The ground-state spin of Mn₈ as a centred wheel with 7 spokes

All 8 sites are Mn²⁺ (s = 5/2). H = Σ J Sᵢ·Sⱼ over 14 bonds (model values, cm⁻¹):
J = 6 on 1–2, 1–7, 2–3, 3–4, 4–5, 5–6, 6–7
J = 3 on 1–8, 2–8, 3–8, 4–8, 5–8, 6–8, 7–8
Without diagonalizing, which total spin from 0 to 20 has the least energy E(S)? M is the total Sᶻ.

Bounds are rounded outwards (lower ones down, upper ones up). Differences and the percentage come from the printed bounds.

Lieb–Mattis fails on the loop 1–2–8–1, with its 3 antiferromagnetic bonds. A best collinear state turns 2, 3, 5, 7 down and frustrates 1–8, 2–3, 4–8, 6–8, for an energy −393.75 + 2×93.75 = −206.25 and |M| = 0.

S(A) sums the spins on the sites A, and a ⊗ b → c gives the sizes of two spins and of their sum. In a coupled state Sᵢ acts as gᵢS(A) (projection theorem), with g = 1 at first. Joining A to B adds the energy K times the product S(A)·S(B), where K = Σ J gᵢgⱼ over the bonds between them:
  Align S(1,6) to 5: g = 1/2.
  Align S(2,8) to 5: g = 1/2, inner bonds 3×6.25 = 18.75.
  Align S(3,5) to 5: g = 1/2.
  S(1,6) with S₇, 5 ⊗ 5/2 → 5/2: product (8.75 − 30 − 8.75)/2 = −15, K = 2×6×(1/2) = 6, energy −90; g scales by (30 − 15)/8.75 = 12/7 and −5/7.
  S(1,6,7) with S(2,8), 5/2 ⊗ 5 → 5/2: product (8.75 − 8.75 − 30)/2 = −15, K = 6×(1/2)×(6/7) + 2×3×(1/2)×(6/7) + 3×(−5/7)×(1/2) = 57/14, energy −855/14; g scales by (8.75 − 15)/8.75 = −5/7 and 12/7.
  S(1,2,6,7,8) with S₄, 5/2 ⊗ 5/2 → 5: product (30 − 8.75 − 8.75)/2 = 6.25, K = 3×(6/7) = 18/7, energy 225/14; g scales by 1/2 and 1/2.
  S(1,2,4,6,7,8) with S(3,5), 5 ⊗ 5 → 0: product (0 − 30 − 30)/2 = −30, K = 6×(3/7)×(1/2) + 2×6×(1/2)×(1/2) + 6×(−15/49)×(1/2) + 2×3×(3/7)×(1/2) = 228/49, energy −6840/49.
So min E ≤ 18.75 − 90 − 855/14 + 225/14 − 6840/49 < −255.84, with S = 0. A matrix-product state certifies E(0) ≤ −292.65. Any sector with a lower bound above that is out.

Split H − 26.25M into solvable pieces, whose minima add up to a lower bound. M′ is a piece's own M:
  4.5 S₁·S₂ − 9.375M′ is least at 5/2 ⊗ 5/2 → 2: 4.5×(−5.75) − 9.375×2 = −44.625; likewise S₁·S₇, S₂·S₃, S₃·S₄, S₄·S₅, S₅·S₆ and S₆·S₇
  0.75 S(1,2,8)² − 3.75M′ is least at spin 3/2: 0.75×3.75 − 3.75×(3/2) = −2.8125; likewise S(1,7,8)², S(2,3,8)², S(3,4,8)², S(4,5,8)², S(5,6,8)² and S(6,7,8)²
Bonds in several pieces get their full J: 4.5 + 1.5 = 6 on 1–2; 2×1.5 = 3 on 1–8 (and bonds equivalent by symmetry). The pieces' fields total 2×9.375 + 2×3.75 = 26.25 on 1…7; 7×3.75 = 26.25 on 8. Subtract the squares' s(s+1) terms, 137.8125. The sum is −7×44.625 − 7×2.8125 − 137.8125 = −469.875, so at M = S, E(S) ≥ −469.875 + 26.25S. That reaches −292.65 at S ≈ 6.75, and excludes S ≥ 7.

A moment bound minimizes ⟨H⟩ requiring only ⟨O†O⟩ ≥ 0 for spin polynomials O of a given degree (at degree 3, scalars and vectors on connected sites), and that S² acts as S(S+1) in the moments used. Optimality adds two facts about a sector's lowest state: ⟨[H, Sᵢ·Sⱼ×Sₖ]⟩ = 0, and ⟨[O, [H, O]]⟩ ≥ 0 for O = Σ c Sᵢ·Sⱼ. Certified bounds on E(S) (costs are for S = 0), with a dash where one wasn't run:
S | multiplets | degree 1 (4 moments, <0.1 s) ≥ | degree 2 (44, <0.1 s) ≥ | + optimality (44, <0.1 s) ≥ | + degree 3 (227, 2 s) ≥ | trial ≤
0 | 2666 | −343.10 | −298.49 | −298.15 | −294.46 | −292.65
1 | 7700 | −340.93 | −295.82 | −295.67 | −293.61 | −291.76
2 | 11,900 | −335.20 | −289.98 | – | – | –
3 | 14,875 | −326.20 | −280.98 | – | – | –
4 | 16,429 | −313.94 | −268.83 | – | – | –
5 | 16,576 | −298.41 | −253.50 | – | – | –
6 | 15,520 | −279.63 | – | – | – | –
The spins not listed are already excluded.

Degree 1 removes S = 6; degree 2 removes S = 2 to 5; optimality removes none; degree 3 removes none. E(0) is enclosed to 1.81 cm⁻¹ (0.62% of 292.65). The bounds don't decide between S = 0 and 1. The trial energy for S = 1 is 0.89 cm⁻¹ above that for 0, and E(1) is enclosed to 1.85.

Uncertified, symmetrized ⟨Sᵢ·Sⱼ⟩ at S = 0 in the last relaxation (trial state in brackets), for one bond of each symmetry class: −6.39 (−6.34) on 1–2, −1.25 (−1.25) on 1–8.